Density-matrix conditions for a 12-site piece of the triangular lattice in the attractive Hubbard model

The sites, with one orbital each, lie on a triangular grid:

   1
 2   3   4   5
       6       7
         8   9  10  11
                  12

The 16 nearest-neighbour bonds are 1–2–3–4–5, 8–9–10–11–12, 1–3, 3–6, 4–6, 5–7, 6–8, 7–9, 7–10 and 10–12. The Hamiltonian is H = −t Σ hᵢⱼ + U Σ nᵢ↑nᵢ↓, where hᵢⱼ = Σσ (c†ᵢσ cⱼσ + h.c.) hops along a bond. Here t = 1 and U = −6, so energies are in units of t.

We bound E₀, the lowest energy of this finite lattice model with eight electrons and any spin, by minimizing ⟨H⟩ under conditions that every two-electron density matrix obeys. The dual solutions are verified in interval arithmetic.

Bounds are rounded outwards (lower ones down, upper ones up). Gaps, gains and their percentages come from the printed numbers.

The one-electron levels are −2.842, −2.562, −1.507, −1 (twice), 0.507, 1 (three times), 1.562, 1.842 and 2, so eight free electrons leave an open shell, with two in the two orbitals at −1. The best determinant found gives E₀ ≤ −28.343 and a Lanczos vector of spin 0 over 245,025 determinants gives E₀ ≤ −30.074, a correlation energy of 1.731.

Averaged over spin rotations and the 16 permutations of the sites that preserve H, the one- and two-electron density matrices have 844 distinct entries, which fix ⟨H⟩ and are tied by ⟨Σnᵢ⟩ = 8 and ⟨c†c(Σnᵢ − 8)⟩ = 0. Condition D asks for ⟨A†A⟩ ≥ 0 for every combination A of products cc, which gives blocks of 78 singlet and 66 triplet pairs. Alone, it lets all 28 electron pairs take the ground state of two electrons with the one-body terms divided by 7. That energy is at least −6.0423 for a singlet and −0.7720 for a triplet, so E₀ ≥ 28×(−6.0423) = −169.1844.

Q does the same for c†c†, and G for c†c less a constant, with 144 charge and 144 spin operators. T1 and T2 ask for ⟨A†A + AA†⟩ ≥ 0 with A made of ccc or of c†cc, in which three-electron terms cancel. Here their terms lie on at most two sites or on one of the 22 connected triples. Symmetry splits the blocks further.

conditions | largest block | seconds | E₀ ≥ | gap/correlation energy
DQ | 22 | 0.8 | −169.106 | 8032%
DG | 32 | 2.0 | −30.660 | 34%
DQG | 32 | 2.2 | −30.612 | 31%
DQG + T1 | 37 | 3.2 | −30.562 | 28%
DQG + T2 terms within a bond | 32 | 1.8 | −30.603 | 31%
DQG + T2 terms on any two sites | 88 | 3.6 | −30.361 | 17%
DQG + T1 + T2 | 115 | 7.8 | −30.264 | 11%

The optima found violate the missing conditions by these lowest eigenvalues, for A with a unit vector of coefficients over distinct products of spin orbitals.

optimum | Q (singlet, triplet) | G (charge, spin) | T1 (spin ½, 3/2) | T2 (spin ½, 3/2)
D | −0.87, −0.87 | −5.6, −5.6 | −1.4, −0.70 | −5.6, −5.6
DQ | imposed | −3.0, −3.0 | −0.35, −0.23 | −3.0, −3.0
DG | −0.083, ≥ 0 | imposed | −0.073, −0.0018 | −0.074, −0.039
DQG | imposed | imposed | −0.034, ≥ 0 | −0.055, −0.032
DQG + T1 | imposed | imposed | imposed | −0.055, −0.034

A most violated T2 operator at the DQG optimum has 1%, 69% and 30% of its weight on one, two and three sites. Of the 0.348 that T1 and T2 gain together, T1 alone brings 14% and T2 within bonds 3%. Taking one block out of DQG lowers its unrounded bound by 138.031 for G's spin block, 0.102 for D's singlets, 0.092 for G's charge block, 0.047 for Q's singlets and 0.010 for D's triplets, and by under 0.001 for Q's triplets. Some of the uncertified optimal moments compare with the symmetry-averaged trial state's as follows.

moment | DQ | DQG | all five | trial state
⟨n₁⟩ | 0.516 | 0.602 | 0.621 | 0.681
⟨n₃⟩ | 0.869 | 0.796 | 0.755 | 0.708
⟨n₄⟩ | 0.790 | 0.696 | 0.704 | 0.725
⟨n₅⟩ | 0.519 | 0.608 | 0.597 | 0.480
⟨n₁↑n₁↓⟩ | 1.796 | 0.242 | 0.247 | 0.273
⟨n₃↑n₃↓⟩ | 3.016 | 0.306 | 0.278 | 0.256
⟨n₄↑n₄↓⟩ | 2.749 | 0.280 | 0.279 | 0.290
⟨n₅↑n₅↓⟩ | 1.805 | 0.259 | 0.250 | 0.198
⟨h₁₂⟩ | 0.106 | 0.785 | 0.817 | 0.900
⟨h₁₃⟩ | 0.136 | 0.771 | 0.779 | 0.789
⟨h₃₄⟩ | 0.160 | 0.678 | 0.640 | 0.593
⟨h₄₅⟩ | 0.122 | 0.610 | 0.616 | 0.537
⟨h₄₆⟩ | 0.155 | 0.751 | 0.766 | 0.823
⟨S₁·S₂⟩ | −0.007 | −0.041 | −0.044 | −0.051
⟨S₁·S₃⟩ | −0.009 | −0.037 | −0.040 | −0.043
⟨S₃·S₄⟩ | −0.010 | −0.028 | −0.030 | −0.029
⟨S₄·S₅⟩ | −0.008 | −0.027 | −0.029 | −0.026
natural occupation 3 | 0.788 | 1.352 | 1.367 | 1.385
natural occupation 4 | 0.769 | 0.893 | 0.976 | 1.128
natural occupation 5 | 0.745 | 0.859 | 0.872 | 0.703
natural occupation 6 | 0.709 | 0.288 | 0.273 | 0.258

As the electron number N varies, the first three rungs give these lower bounds.

N | best determinant | trial spin | E₀ ≤ | DQ | DG | DQG | last gap/correlation energy
4 | −15.106 | 0 | −16.219 | −37.432 | −16.235 | −16.234 | 1.3%
5 | −17.076 | 1/2 | −18.481 | −61.314 | −19.991 | −19.983 | 107%
6 | −21.724 | 0 | −23.218 | −91.230 | −23.620 | −23.588 | 25%
7 | −23.498 | 1/2 | −25.336 | −127.163 | −27.171 | −27.130 | 98%
8 | −28.343 | 0 | −30.074 | −169.106 | −30.660 | −30.612 | 31%
9 | −29.872 | 1/2 | −32.087 | −217.058 | −34.089 | −34.027 | 88%
10 | −34.424 | 0 | −36.602 | −271.010 | −37.426 | −37.327 | 33%